A sum of squares for free fermions on a graph of seven sites and eleven bonds

The c are fermion operators, and n = c†c. There are N particles. Enclose the lowest eigenvalue E₀ of
  (a) H = −(3c†₁c₂ + c†₁c₃ + 3c†₂c₃ + 3c†₂c₄ + c†₂c₅ + c†₃c₄ + 3c†₃c₅ + c†₃c₆ + c†₃c₇ + 3c†₅c₆ + 3c†₅c₇ + h.c.); N = 5
  (b) H = (2c†₁c₂ − 3c†₁c₃ + 2c†₂c₃ + 2c†₂c₄ + 2c†₂c₅ − 3c†₃c₄ + 2c†₃c₅ − 3c†₃c₆ − 3c†₃c₇ + 2c†₅c₆ + 2c†₅c₇ + h.c.); N = 4

Bounds are rounded outwards (lower ones down, upper ones up). Unless stated otherwise, percentages come from the rounded numbers as printed.

(a) The aim is to write the energy as a constant plus squares A†A, whose means cannot be negative. H is unchanged by complex conjugation and the site permutations (1 6 4 7)(2 5) and (1 4). Average the ground state over the group that these generate, and write ≃ between operators that then have equal means. Then H ≃ −24c†₁c₂ − 8c†₁c₃ − 12c†₂c₃ − 2c†₂c₅. Take
  A₁ = c₂ − c₅
    A₁†A₁ = n₂ + n₅ − (c†₂c₅ + h.c.) ≃ 2n₂ − 2c†₂c₅
  A₂ = c†₂ + 2c†₃ + c†₅
    A₂†A₂ = 6 − n₂ − 4n₃ − n₅ − (2c†₂c₃ + c†₂c₅ + 2c†₃c₅ + h.c.) ≃ 6 − 2n₂ − 4n₃ − 8c†₂c₃ − 2c†₂c₅
  A₃ = 2c†₃ + 6c†₅ + 9c†₇
    A₃†A₃ = 121 − 4n₃ − 36n₅ − 81n₇ − (12c†₃c₅ + 18c†₃c₇ + 54c†₅c₇ + h.c.) ≃ 121 − 81n₁ − 36n₂ − 4n₃ − 108c†₁c₂ − 36c†₁c₃ − 24c†₂c₃
  (Σn − 5) ≃ −5 + 4n₁ + 2n₂ + n₃, whose mean is 0
Let W = 3A₁†A₁ + 15A₂†A₂ + 4A₃†A₃ + 84(Σn − 5), and compare it with the energy term by term:
operator | coefficient in W | in 18H
c†₁c₂ | 4·(−108) = −432 | −432
c†₁c₃ | 4·(−36) = −144 | −144
c†₂c₃ | 15·(−8) + 4·(−24) = −216 | −216
c†₂c₅ | 3·(−2) + 15·(−2) = −36 | −36
n₂ | 3·2 + 15·(−2) + 4·(−36) + 84·2 = 0 | 0
n₃ | 15·(−4) + 4·(−4) + 84 = 8 | 0
n₁ | 4·(−81) + 84·4 = 12 | 0
1 | 15·6 + 4·121 + 84·(−5) = 154 | 0
So 18H ≃ W − 154 − 12n₁ − 8n₃. As ⟨W⟩ ≥ 0 and products of n's have means in [0, 1] and the other terms in [−½, ½], E₀ ≥ (−154 − 12 − 8)/18 = −29/3 ≥ −9.6667.

For an upper bound, take the product (unnormalized; a ket lists its sites' occupations, and its own creation operators stand in the order of those sites):
  2|110⟩ + 3|101⟩ + 2|011⟩ on sites 1, 2 and 4, with ⟨c†₁c₂⟩ = ⟨c†₂c₄⟩ = 6/17
  3|1110⟩ − 3|1101⟩ − 5|1011⟩ − 2|0111⟩ on sites 3, 5, 6 and 7, with ⟨c†₃c₅⟩ = 10/47, ⟨c†₃c₆⟩ = ⟨c†₃c₇⟩ = −6/47, ⟨c†₅c₆⟩ = ⟨c†₅c₇⟩ = 15/47
The blocks are created one after another. Between two of them, hopping has mean 0, and densities are independent. This gives −12·(6/17) − 6·(10/47) − 4·(−6/47) − 12·(15/47) = −7056/799 from the hopping. So ⟨H⟩ = −7056/799 ≤ −8.8310.

Hence −9.6667 ≤ E₀ ≤ −8.8310, a gap of 9.5% of the energy that the trial state gains by hopping (8.831). Numerically (uncertified) E₀ ≈ −9.2928, so the upper bound has 55% of the slack. Of the unrounded lower bound's slack in the ground state, in shares rounded to add up, the squares in turn hold 39%, 2%, 2%, and the leftover terms 57%.

(b) Average as before. Then H ≃ 16c†₁c₂ − 24c†₁c₃ + 8c†₂c₃ + 4c†₂c₅. Take
  A₁ = c₁ − 3c₃ + 2c₄ + c₆ + 2c₇
    A₁†A₁ = n₁ + 9n₃ + 4n₄ + n₆ + 4n₇ − (3c†₁c₃ − 2c†₁c₄ − c†₁c₆ − 2c†₁c₇ + 6c†₃c₄ + 3c†₃c₆ + 6c†₃c₇ − 2c†₄c₆ − 4c†₄c₇ − 2c†₆c₇ + h.c.) ≃ 10n₁ + 9n₃ − 36c†₁c₃ + 8c†₁c₄ + 18c†₁c₆
  A₂ = 4c₂ + c₃ + 2c₅ + c₆ + c₇
    A₂†A₂ = 16n₂ + n₃ + 4n₅ + n₆ + n₇ + (4c†₂c₃ + 8c†₂c₅ + 4c†₂c₆ + 4c†₂c₇ + 2c†₃c₅ + c†₃c₆ + c†₃c₇ + 2c†₅c₆ + 2c†₅c₇ + c†₆c₇ + h.c.) ≃ 2n₁ + 20n₂ + n₃ + 8c†₁c₂ + 4c†₁c₃ + 2c†₁c₄ + 16c†₁c₅ + 12c†₂c₃ + 16c†₂c₅
  A₃ = c†₁ − 8c†₂ + 7c†₃ + 11c†₄ + 2c†₅ + 2c†₆
    A₃†A₃ = 243 − n₁ − 64n₂ − 49n₃ − 121n₄ − 4n₅ − 4n₆ + (8c†₁c₂ − 7c†₁c₃ − 11c†₁c₄ − 2c†₁c₅ − 2c†₁c₆ + 56c†₂c₃ + 88c†₂c₄ + 16c†₂c₅ + 16c†₂c₆ − 77c†₃c₄ − 14c†₃c₅ − 14c†₃c₆ − 22c†₄c₅ − 22c†₄c₆ − 4c†₅c₆ + h.c.) ≃ 243 − 126n₁ − 68n₂ − 49n₃ + 184c†₁c₂ − 196c†₁c₃ − 22c†₁c₄ − 16c†₁c₅ − 48c†₁c₆ + 84c†₂c₃ + 32c†₂c₅
  (Σn − 4) ≃ −4 + 4n₁ + 2n₂ + n₃, whose mean is 0
Let W = 8A₁†A₁ + 3A₂†A₂ + 3A₃†A₃ + 73(Σn − 4):
operator | in W | in 36H
c†₁c₂ | 3·8 + 3·184 = 576 | 576
c†₁c₃ | 8·(−36) + 3·4 + 3·(−196) = −864 | −864
c†₂c₃ | 3·12 + 3·84 = 288 | 288
c†₂c₅ | 3·16 + 3·32 = 144 | 144
n₁ | 8·10 + 3·2 + 3·(−126) + 73·4 = 0 | 0
c†₁c₄ | 8·8 + 3·2 + 3·(−22) = 4 | 0
c†₁c₆ | 8·18 + 3·(−48) = 0 | 0
n₃ | 8·9 + 3 + 3·(−49) + 73 = 1 | 0
n₂ | 3·20 + 3·(−68) + 73·2 = 2 | 0
c†₁c₅ | 3·16 + 3·(−16) = 0 | 0
1 | 3·243 + 73·(−4) = 437 | 0
So 36H ≃ W − 437 − 2n₂ − n₃ − 4c†₁c₄. Thus E₀ ≥ (−437 − 2 − 1 − 2)/36 = −221/18 ≥ −12.2778.

For an upper bound, fill the orthogonal orbitals (0, 1, 0, −1, −1, 0, 1), (−1, 0, 0, 1, 0, −1, 1), (−2, 1, 0, 1, −1, 2, −1) and (1, −1, 2, 1, −1, 1, 1). Then γᵢⱼ = ⟨c†ᵢcⱼ⟩ is the sum of vᵢvⱼ/|v|² over the orbitals v, so γ₁₁ = γ₄₄ = γ₆₆ = γ₇₇ = 41/60, γ₂₂ = γ₅₅ = 13/30, γ₃₃ = 2/5, γ₁₂ = γ₂₄ = γ₅₆ = γ₅₇ = −4/15, γ₁₃ = γ₃₄ = γ₃₆ = γ₃₇ = 1/5, γ₂₃ = γ₃₅ = −1/5, γ₂₅ = −7/30. This gives 16·(−4/15) − 24·(1/5) + 8·(−1/5) + 4·(−7/30) = −58/5 from the hopping. So ⟨H⟩ = −58/5 = −11.6.

Hence −12.2778 ≤ E₀ ≤ −11.6, a gap of 5.8% of the energy that the trial state gains by hopping (11.6). Numerically E₀ ≈ −11.6569, so the lower bound has 92% of the slack. The squares hold 36%, 42%, under 1%, and the leftover terms 22%.